Density-matrix bounds for triplet BH₂⁻ as H1–B–H2 bends, (6e, 6o)

The model geometry, chosen for the triplet, is C2v, with these bond lengths in Å: each B–H 1.23. Angle: H1–B–H2 127°. From there the angle H1–B–H2 is set to θ = 90°, 105°, 120°, 135°, 150°, 165° and 180°. At each point H is the Coulomb Hamiltonian of 6 electrons in the 6 natural orbitals of a ³B₁ CASSCF/cc-pVTZ solution, with 1 inner orbital (1 a₁) kept full. This finite model is defined by its integrals in double precision, and its lower bounds say nothing about the continuum.

Orbitals at 120° (C2v labels; main atomic weights):
1 (a₁): σ(B–H); H 1s 52%, B 2s 41%
2 (b₂): σ(B–H); H 1s 54%, B 2p 46%
3 (a₁): on B; B 2p 69%, B 2s 25%
4 (b₁): B 2pπ
5 (a₁): σ*(B–H); H 1s 45%, B 2s 33%
6 (b₂): σ*(B–H); B 2p 51%, H 1s 45%

E(θ) is H's lowest triplet eigenvalue, in millihartree (mEh) from −25.733 hartree. The correlation energy will mean its depth below Φ, the high-spin determinant of these orbitals with most weight in that state. How do the lower bounds hold up along this path, and what do they prove about its shape?

Energy bounds are rounded outwards (lower ones down, upper ones up). The gaps and percentages that follow come from the printed numbers, and are rounded up where marked ≤.

⟨H⟩ is linear in the one- and two-electron density matrices (the moments), so its minimum under conditions that every state obeys is a lower bound, here certified in interval arithmetic. The minimizing moments are called the optimum. With annihilators a, occupations n = a†a and their total N, ⟨B†B⟩ ≥ 0 for any linear combination B of monomials aa (D), a†a† (Q) or a†a (G). For aaa (T1) or a†aa (T2), the three-electron terms cancel in ⟨B†B + BB†⟩ ≥ 0. With S_z = S = 1, the sum rules are ⟨X(N↑ − 4)⟩ = ⟨X(N↓ − 2)⟩ = ⟨XS₊⟩ = 0 for X = 1 or a†a.

Full CI gives the trial state Ψ (³B₁), which is numerically exact, so the gaps below are the lower bounds' own slack.
θ | natural occupations | weight of Φ | correlation energy | E ≤
90° | 1.98 1.97 1.00 1.00 0.03 0.02 | 0.98 | 31.8 | −10.643
105° | 1.98 1.98 1.00 1.00 0.02 0.02 | 0.98 | 30.5 | −24.804
120° | 1.98 1.98 1.00 1.00 0.02 0.02 | 0.98 | 30.4 | −30.576
135° | 1.98 1.98 1.00 1.00 0.03 0.02 | 0.98 | 31.4 | −29.684
150° | 1.98 1.98 1.00 1.00 0.03 0.02 | 0.97 | 33.7 | −24.210
165° | 1.97 1.97 1.00 1.00 0.04 0.01 | 0.97 | 37.0 | −17.388
180° | 1.97 1.97 1.00 1.00 0.05 0.01 | 0.96 | 39.0 | −14.087

Lower bounds, with each gap as a share of the correlation energy:
θ | DQ | DQG | DQG+T1 | DQG+T1+T2
90° | −37.8 (85%) | −12.133 (4.7%) | −10.753 (0.35%) | −10.648 (0.016%)
105° | −48.4 (77%) | −26.353 (5.1%) | −24.890 (0.28%) | −24.807 (0.0098%)
120° | −52.7 (73%) | −32.175 (5.3%) | −30.660 (0.28%) | −30.578 (≤ 0.0066%)
135° | −51.1 (68%) | −31.238 (4.9%) | −29.776 (0.29%) | −29.687 (0.0096%)
150° | −45.2 (62%) | −25.547 (4.0%) | −24.301 (0.27%) | −24.212 (≤ 0.0060%)
165° | −38.2 (56%) | −18.483 (3.0%) | −17.472 (0.23%) | −17.390 (≤ 0.0055%)
180° | −35.0 (54%) | −14.950 (2.2%) | −14.159 (0.18%) | −14.088 (≤ 0.0026%)
mean seconds | 0.2 | 0.3 | 0.5 | 2.5

Next is the DQG optimum, uncertified. An eigenvalue is the least value of a condition's mean square over B with coefficients of norm 1 (– if above −10⁻⁵).
θ | DQG gap | largest difference from Ψ's occupations | T1 eigenvalue | T2 eigenvalue | gap closed by T1
90° | 1.490 | 0.0022 | −0.0028 | −0.0043 | 93%
105° | 1.549 | 0.0022 | −0.0028 | −0.0049 | 94%
120° | 1.599 | 0.0023 | −0.0030 | −0.0051 | 95%
135° | 1.554 | 0.0022 | −0.0027 | −0.0049 | 94%
150° | 1.337 | 0.0019 | −0.0023 | −0.0043 | 93%
165° | 1.095 | 0.0017 | −0.0022 | −0.0040 | 92%
180° | 0.863 | 0.0018 | −0.0017 | −0.0035 | 92%

At 90°, Ψ has the leading weights |221100⟩ 0.975, |111111⟩ 0.0074, |201120⟩ 0.0055 (digits are occupations of that point's natural orbitals, in order). The DQG optimum violates T1, for example on orbitals 1 [σ(B–H)], 3 [on B] and 6 [σ*(B–H)]. Take B₁ = a₃↓a₃↑a₁↑ and B₂ = a₆↓a₃↑a₁↑ (braces are anticommutators).
rounded mean of | Ψ | DQG
{B₁†, B₁} = n₁↑n₃↑n₃↓ + (1−n₁↑)(1−n₃↑)(1−n₃↓) = 1 − n₁↑ − n₃↑ − n₃↓ + n₁↑n₃↑ + n₁↑n₃↓ + n₃↑n₃↓ | 0.0022 | 0.0030
{B₂†, B₂} = n₁↑n₃↑n₆↓ + (1−n₁↑)(1−n₃↑)(1−n₆↓) | 0.0040 | 0.0024
{B₁†, B₂} = [n₁↑n₃↑ − (1−n₁↑)(1−n₃↑)]a†₃↓a₆↓ = −(1 − n₁↑ − n₃↑)a†₃↓a₆↓ | −0.0029 | −0.0035
In the last column the cross term's size exceeds the Cauchy–Schwarz limit √(0.0030×0.0024) = 0.0027. For B = B₁ + B₂, ⟨B†B + BB†⟩ = 0.0030 + 0.0024 − 2×0.0035 = −0.0016, against 0.0004 in Ψ. Alone, this 2×2 block, the better of two tried, gives E ≥ −12.097, closing 2.4% of the gap.

At 120°, where the DQG gap is largest in mEh, Ψ has the leading weights |221100⟩ 0.977, |111111⟩ 0.0067, |201102⟩ 0.0032. The DQG optimum violates T2, for example on orbitals 1, 2 [σ(B–H)], 3 [on B], 4 [B 2pπ] and 5, 6 [σ*(B–H)]. Take B₁ = a†₄↓a₂↑a₁↓, B₂ = a†₄↑a₆↑a₁↑, B₃ = a†₄↑a₅↑a₂↑ and B₄ = a†₄↓a₆↑a₃↓, with {B₁†, B₂} = {B₃†, B₄} = 0.
rounded mean of | Ψ | DQG
{B₁†, B₁} = n₁↓n₂↑(1−n₄↓) + (1−n₁↓)(1−n₂↑)n₄↓ = n₄↓ + n₁↓n₂↑ − n₁↓n₄↓ − n₂↑n₄↓ | 0.9823 | 0.9851
{B₂†, B₂} = n₁↑(1−n₄↑)n₆↑ + (1−n₁↑)n₄↑(1−n₆↑) | 0.0055 | 0.0062
{B₃†, B₃} = n₂↑(1−n₄↑)n₅↑ + (1−n₂↑)n₄↑(1−n₅↑) | 0.0078 | 0.0055
{B₄†, B₄} = n₃↓(1−n₄↓)n₆↑ + (1−n₃↓)n₄↓(1−n₆↑) | 0.0027 | 0.0026
{B₁†, B₃} = −[n₂↑ + (1−n₂↑)]a†₁↓a†₄↑a₅↑a₄↓ = −a†₁↓a†₄↑a₅↑a₄↓ | −0.0387 | −0.0426
{B₁†, B₄} = [(1−n₄↓) + n₄↓]a†₁↓a†₂↑a₆↑a₃↓ = a†₁↓a†₂↑a₆↑a₃↓ | −0.0277 | −0.0455
{B₂†, B₃} = [(1−n₄↑) + n₄↑]a†₁↑a†₆↑a₅↑a₂↑ = a†₁↑a†₆↑a₅↑a₂↑ | 0.0053 | 0.0048
{B₂†, B₄} = −[n₆↑ + (1−n₆↑)]a†₁↑a†₄↓a₄↑a₃↓ = −a†₁↑a†₄↓a₄↑a₃↓ | −0.0006 | 0.0004
For B = B₁ − 6B₂ + 8B₃ + 9B₄, the last column gives ⟨B†B + BB†⟩ = 0.9851 + 36×0.0062 + 64×0.0055 + 81×0.0026 − 16×0.0426 − 18×0.0455 − 96×0.0048 − 108×0.0004 = −0.2337, against 0.3364 in Ψ. Alone, this 4×4 block gives E ≥ −32.042, closing 8.3% of the gap.

That optimum also violates T1, for example on orbitals 2 [σ(B–H)], 3 [on B] and 5, 6 [σ*(B–H)]. Take B₁ = a₆↓a₃↓a₂↑ and B₂ = a₆↓a₅↓a₂↑.
rounded mean of | Ψ | DQG
{B₁†, B₁} = n₂↑n₃↓n₆↓ + (1−n₂↑)(1−n₃↓)(1−n₆↓) = 1 − n₂↑ − n₃↓ − n₆↓ + n₂↑n₃↓ + n₂↑n₆↓ + n₃↓n₆↓ | 0.0053 | 0.0038
{B₂†, B₂} = n₂↑n₅↓n₆↓ + (1−n₂↑)(1−n₅↓)(1−n₆↓) | 0.0018 | 0.0015
{B₁†, B₂} = [n₂↑n₆↓ − (1−n₂↑)(1−n₆↓)]a†₃↓a₅↓ = −(1 − n₂↑ − n₆↓)a†₃↓a₅↓ | 0.0025 | 0.0038
In the last column the cross term's size exceeds the Cauchy–Schwarz limit √(0.0038×0.0015) = 0.0024. For B = B₁ − B₂, ⟨B†B + BB†⟩ = 0.0038 + 0.0015 − 2×0.0038 = −0.0023, against 0.0021 in Ψ. Alone, this 2×2 block gives E ≥ −32.124, closing 3.2% of the gap.

At 180°, Ψ has the leading weights |221100⟩ 0.961, |211110⟩ 0.017, |111111⟩ 0.0078. The DQG optimum violates T1, for example on orbitals 1, 2 [σ(B–H)] and 5, 6 [σ*(B–H)]. Take B₁ = a₆↑a₁↓a₁↑ and B₂ = a₆↑a₅↑a₂↓.
rounded mean of | Ψ | DQG
{B₁†, B₁} = n₁↑n₁↓n₆↑ + (1−n₁↑)(1−n₁↓)(1−n₆↑) = 1 − n₁↑ − n₁↓ − n₆↑ + n₁↑n₁↓ + n₁↑n₆↑ + n₁↓n₆↑ | 0.0072 | 0.0069
{B₂†, B₂} = n₂↓n₅↑n₆↑ + (1−n₂↓)(1−n₅↑)(1−n₆↑) | 0.0043 | 0.0033
{B₁†, B₂} = [n₆↑ + (1−n₆↑)]a†₁↑a†₁↓a₅↑a₂↓ = a†₁↑a†₁↓a₅↑a₂↓ | 0.0052 | 0.0059
In the last column the cross term's size exceeds the Cauchy–Schwarz limit √(0.0069×0.0033) = 0.0048. For B = B₁ − B₂, ⟨B†B + BB†⟩ = 0.0069 + 0.0033 − 2×0.0059 = −0.0016, against 0.0011 in Ψ. Alone, this 2×2 block, the better of two tried, gives E ≥ −14.918, closing 3.7% of the gap.

One point's lower bound and another's upper bound enclose E(180°) − E(120°), which the trial energies put at 16.489.
conditions | at least | at most | width over that
DQG | −14.950 − (−30.576) = 15.626 | −14.087 − (−32.175) = 18.088 | 15%
DQG+T1 | −14.159 − (−30.576) = 16.417 | −14.087 − (−30.660) = 16.573 | 0.95%
DQG+T1+T2 | −14.088 − (−30.576) = 16.488 | −14.087 − (−30.578) = 16.491 | 0.018%
DQG+T1 proves that 120° is the lowest of these points in this orbital space, whereas DQG cannot rule out 135°.